A characteristic polynomial for Rydberg atoms with blockade on a square pyramid

The bonds ⟨ij⟩ are 1–2, 1–4, 1–5, 2–3, 2–5, 3–4, 3–5, 4–5. Each atom is 0 or 1 (excited, at energy δ), and bonded atoms are never both excited. Each allowed flip has amplitude −g. Enclose the lowest eigenvalue E₀ for
  (a) g = 3; δ = 2 on site 5 and −1 elsewhere
  (b) g = 3; δ = −1
  (c) g = 2 on site 5 and 3 elsewhere; δ = 4 on site 5 and −6 elsewhere
  (d) g = 1; δ = −4

Bounds are rounded outwards (lower ones down, upper ones up). Percentages come from the rounded numbers as printed.

(a) No off-diagonal element is positive, so by Perron–Frobenius some ground state is nonnegative and has every symmetry. Up to the site permutations (1 2 3 4) and (1 3), the amplitudes (with their weights) are ψ₁ on 00000 (1), ψ₂ on 10000 (4), ψ₃ on 00001 (1), ψ₄ on 10100 (2). The weight w counts the configurations that share an amplitude. H is symmetric for the squared norm Σ wψ², and ⟨H⟩ = Σ wψ(Hψ)/Σ wψ². On the amplitudes, H acts as
  (Hψ)₁ = −12ψ₂ − 3ψ₃
  (Hψ)₂ = −3ψ₁ − ψ₂ − 3ψ₄
  (Hψ)₃ = −3ψ₁ + 2ψ₃
  (Hψ)₄ = −6ψ₂ − 2ψ₄
The sums of the principal minors, size by size, are −1 + 2 − 2 = −1; −36 − 9 − 2 − 16 − 4 = −67; −63 + 72 + 18 − 32 = −5; 288. So q(x) = det(x − H) = x⁴ + x³ − 67x² + 5x + 288.

Expand about a whole number just below the spectrum: q(−9 + u) = u⁴ − 35u³ + 392u² − 1462u + 648. The roots u are real because H is Hermitian, and positive because the signs alternate. With cₖ the coefficient of uᵏ, Σ 1/u = −c₁/c₀ and Σ 1/u² = (c₁² − 2c₀c₂)/c₀², and each sum exceeds the term of the lowest root. Σ 1/u = 731/324 gives E₀ ≥ −8.5568 (Newton's step), and Σ 1/u² = (1462² − 2·648·392)/648² gives E₀ ≥ −9 + 648/√1629412 ≥ −8.4924. The quotient of the sums is a weighted mean of the roots, so E₀ ≤ −9 + 1462·648/1629412 ≤ −8.4185. The trial state ψ = (8, 5, 2, 5) has Hψ = (−66, −44, −20, −40) and ⟨H⟩ = (−528 − 880 − 40 − 400)/(64 + 100 + 4 + 50) = −924/109 ≤ −8.4770.

Hence −8.4924 ≤ E₀ ≤ −8.4770, a gap of 0.24% of the trial energy's depth below the best unsymmetrized configuration (at −2). Numerically (uncertified) E₀ ≈ −8.4902, so the upper bound has 86% of the slack.

(b) Now
  (Hψ)₁ = −12ψ₂ − 3ψ₃
  (Hψ)₂ = −3ψ₁ − ψ₂ − 3ψ₄
  (Hψ)₃ = −3ψ₁ − ψ₃
  (Hψ)₄ = −6ψ₂ − 2ψ₄
The minors add to −1 − 1 − 2 = −4; −36 − 9 + 1 − 16 + 2 = −58; 45 + 72 + 18 + 16 = 151; 72. So q(x) = x⁴ + 4x³ − 58x² − 151x + 72.

Now q(−9 + u) = u⁴ − 32u³ + 320u² − 1051u + 378. Σ 1/u = 1051/378 gives E₀ ≥ −8.6404, and Σ 1/u² = (1051² − 2·378·320)/378² gives E₀ ≥ −9 + 378/√862681 ≥ −8.5931. Their quotient gives E₀ ≤ −9 + 1051·378/862681 ≤ −8.5394. The trial state ψ = (5, 3, 2, 3) has Hψ = (−42, −27, −17, −24) and ⟨H⟩ = (−210 − 324 − 34 − 144)/(25 + 36 + 4 + 18) = −712/83 ≤ −8.5783.

Hence −8.5931 ≤ E₀ ≤ −8.5783, a gap of 0.22% of the trial energy's depth below the best unsymmetrized configuration (at −2). Numerically E₀ ≈ −8.5916, so the upper bound has 90% of the slack.

(c) Now
  (Hψ)₁ = −12ψ₂ − 2ψ₃
  (Hψ)₂ = −3ψ₁ − 6ψ₂ − 3ψ₄
  (Hψ)₃ = −2ψ₁ + 4ψ₃
  (Hψ)₄ = −6ψ₂ − 12ψ₄
The minors add to −6 + 4 − 12 = −14; −36 − 4 − 24 + 54 − 48 = −58; −120 + 432 + 48 + 216 = 576; 1512. So q(x) = x⁴ + 14x³ − 58x² − 576x + 1512.

Now q(−15 + u) = u⁴ − 46u³ + 662u² − 2886u + 477. Σ 1/u = 962/159 gives E₀ ≥ −14.8348, and Σ 1/u² = (2886² − 2·477·662)/477² gives E₀ ≥ −15 + 477/√7697448 ≥ −14.8281. Their quotient gives E₀ ≤ −15 + 2886·477/7697448 ≤ −14.8211. The trial state ψ = (4, 5, 0, 11) has Hψ = (−60, −75, −8, −162) and ⟨H⟩ = (−240 − 1500 − 3564)/(16 + 100 + 242) = −2652/179 ≤ −14.8156.

Hence −14.8281 ≤ E₀ ≤ −14.8211, a gap of 0.25% of the upper bound's depth below the best unsymmetrized configuration (at −12). Numerically E₀ ≈ −14.82802, so the upper bound has 99% of the slack.

(d) Now
  (Hψ)₁ = −4ψ₂ − ψ₃
  (Hψ)₂ = −ψ₁ − 4ψ₂ − ψ₄
  (Hψ)₃ = −ψ₁ − 4ψ₃
  (Hψ)₄ = −2ψ₂ − 8ψ₄
The minors add to −4 − 4 − 8 = −16; −4 − 1 + 16 + 30 + 32 = 73; 20 + 32 + 8 − 120 = −60; −158. So q(x) = x⁴ + 16x³ + 73x² + 60x − 158.

Now q(−9 + u) = u⁴ − 20u³ + 127u² − 282u + 112. Σ 1/u = 141/56 gives E₀ ≥ −8.6029, and Σ 1/u² = (282² − 2·112·127)/112² gives E₀ ≥ −9 + 112/√51076 ≥ −8.5045. Their quotient gives E₀ ≤ −9 + 282·112/51076 ≤ −8.3816. The trial state ψ = (1, 2, 0, 8) has Hψ = (−8, −17, −1, −68) and ⟨H⟩ = (−8 − 136 − 1088)/(1 + 16 + 128) = −1232/145 ≤ −8.4965.

Hence −8.5045 ≤ E₀ ≤ −8.4965, a gap of 1.6% of the trial energy's depth below the best unsymmetrized configuration (at −8). Numerically E₀ ≈ −8.49815, so the lower bound has 79% of the slack.